The saturation field of the Hubbard model on the tetragonal lattice of chains

Spin-½ electrons move on an infinite three-dimensional lattice. The bond vectors, in the lattice basis, are of two types:
  α (chains): (1,0,0), with t = 1
  β (between chains): (0,1,0), (0,0,1), with t = 0.8
Each site has six bonds.

  H = −Σ_bonds t T_ij + Σ_sites (U/2) q_i²,

with T_ij = Σ_σ (c†_iσ c_jσ + h.c.) and q_i = n_i − 1. Here U = 8. There is n = 1 electron per site. A field adds −ω times the total Sᶻ. What is the least ω = ω_c at which the state with all spins up is a ground state?

Bounds are rounded outwards (lower ones down, upper ones up), and Lanczos's values of Δ up. Percentages come from the printed bounds.

A lower bound on ω_c. The polarized state cannot hop, and is an eigenstate of H with energy 0 per site. If one flipped spin changes H by Δ, a dilute gas of them wins for ω < −Δ. Apply S⁻_i, summed over the cells R with phase exp(ik·R) at k = (π, π, π). Lanczos's recursion from this state has the diagonal elements 0, 8, 8, 8, 8 and squared couplings 18.24, 2556/95, ≈28.269, ≈26.021. Numbers marked ≈ are rounded from exact fractions, which the later steps use. Two vectors give Δ = 4 − √(16 + 18.24) ≤ −1.8514, and further ones −2.3524, −2.5549 and −2.6425.
A larger basis has every configuration, up to translation, that H reaches in a few steps from a flip within one site. With 129 of them, the lowest Δ is about 0.000 at k = (0, 0, 0), −0.314 at (0, 0, π/2), −0.616 at (0, 0, π), −1.322 at (0, π, π), −0.944 at (π, 0, 0), −1.694 at (π, 0, π) and −2.648 at (π, π, π). At k = (π, π, π) the proved bounds are:
steps | configurations | ω_c is at least
1 | 7 | 1.8514
2 | 25 | 2.3534
3 | 63 | 2.5575
4 | 129 | 2.6483
6 | 377 | 2.7134
8 | 833 | 2.7311
The flip can also fall apart. A hole at k = (π, π, π) changes H by at most −1.2000, and a distant down electron at k = (0, 0, 0) by at most −1.2000, so ω_c ≥ 2.4, which is no better.

An upper bound. Spread the terms of one cell of H − ωSᶻ over equivalent places in a cluster operator h, or in several (I, II, …). The whole is then a positive sum of symmetric copies of these, so if all spins up is lowest in each, it is an exact ground state. The table has the least ω for which this was proved, with each type of term's total shared equally and with the shares optimized. In equal sharing, each of several clusters counts once for every symmetric copy that it has per cell. Sites are named by position, so 100 is the site at (1,0,0).
row | sites | bonds | equal weights | optimized | excess over 2.7311 | seconds
(a) | 000 100; 000 001 | 1α; 1β | 8.650 | 7.143 | 162% | <0.1
(b) | 000 001 100 | 1α 1β | 7.457 | 6.086 | 123% | <0.1
(c) | 000 001 100 101 | 2α 2β | 5.655 | 5.655 | 107% | <0.1
(d) | 010 100 110 210 | 2α 1β | 10.158 | 5.617 | 106% | <0.1
(e) | 000 001 100 101 200 | 3α 2β | 6.743 | 5.316 | 95% | 0.3
(f) | 011 101 110 111 211 | 2α 2β | 8.824 | 5.117 | 87% | 0.2
(g) | 000 001 100 101 200 201 | 4α 3β | 5.528 | 5.147 | 88% | 0.7
(h) | 011 101 110 111 112 211 | 2α 3β | 9.218 | 4.815 | 76% | 0.8
(i) | 000 001 010 011 100 101 110 | 3α 6β | 5.241 | 4.791 | 75% | 2
(j) | 011 101 110 111 112 121 211 | 2α 4β | 10.097 | 4.596 | 68% | 2

Row (a), with sites numbered from 1 as listed, has bonds α 12 in I and β 12 in II. At ω = 7.15, take
  h on I = −T_12 + 1.538(q_1² + q_2²)/2 − 2.75(Sᶻ_1 + Sᶻ_2)/2.
  h on II = −1.6 T_12 + 2.462(q_1² + q_2²)/2 − 4.4(Sᶻ_1 + Sᶻ_2)/2.
All spins up has −1.375 and −2.2. With Sᶻ lower by ½, 1, 3/2, … the lowest levels exceed that by about 0.46, 0.001, 1.83, 2.75 on I; 0.73, 0.002, 2.93, 4.40 on II. So ω_c ≤ 7.15. The table's 7.143 has a separate certificate, not shown, with less rounded coefficients.

Row (b) has bonds α 13, β 12. At ω = 6.09, take
  h = −T_13 − 1.6 T_12 + 2.922 q_1² + 1.089 q_2² − 0.011 q_3² − 3.044 Sᶻ_1 − 1.874 Sᶻ_2 − 1.172 Sᶻ_3.
All spins up has −3.045. The levels exceed that by about 0.22, 0.001, 0.74, 1.29, 4.66, 6.09. So ω_c ≤ 6.09. The table's 6.086 has a separate certificate.

Row (f) has bonds α 14 45, β 24 34. At ω = 5.12, take
  h = −(T_14 + T_45)/2 − 1.6(T_24 + T_34)/2 + 0.421(q_1² + q_5²)/2 + 0.902(q_2² + q_3²)/2 + 2.677 q_4² − 0.925(Sᶻ_1 + Sᶻ_5)/2 − 1.636(Sᶻ_2 + Sᶻ_3)/2 − 2.559 Sᶻ_4.
All spins up has −2.56. The levels exceed that by about 0.18, 0.0007, 0.35, 0.44, 0.87, 0.96, 1.60, 1.63, 4.33, 5.12. So ω_c ≤ 5.12. The table's 5.117 has a separate certificate.

Row (h) has bonds α 14 46, β 24 34 45. At ω = 4.82, take
  h = −(T_14 + T_46)/2 − 1.6(T_24 + T_34 + T_45)/3 + 0.527(q_1² + q_6²)/2 + 0.87(q_2² + q_3² + q_5²)/3 + 2.603 q_4² − 0.92(Sᶻ_1 + Sᶻ_6)/2 − 1.492(Sᶻ_2 + Sᶻ_3 + Sᶻ_5)/3 − 2.408 Sᶻ_4.
All spins up has −2.41. The levels exceed that by about 0.15, 0.001, 0.37, 0.40, 0.79, 0.81, 1.24, 1.24, 1.70, 1.68, 4.19, 4.82. So ω_c ≤ 4.82. The table's 4.815 has a separate certificate.

Row (j) is best, and equal weights reach only 5.241. Result: 2.7311 ≤ ω_c ≤ 4.596. So no larger complex can lie more than 1.8649 per flip below the best of the trial states. The upper bound comes from row (j), by a separate certificate that is not shown.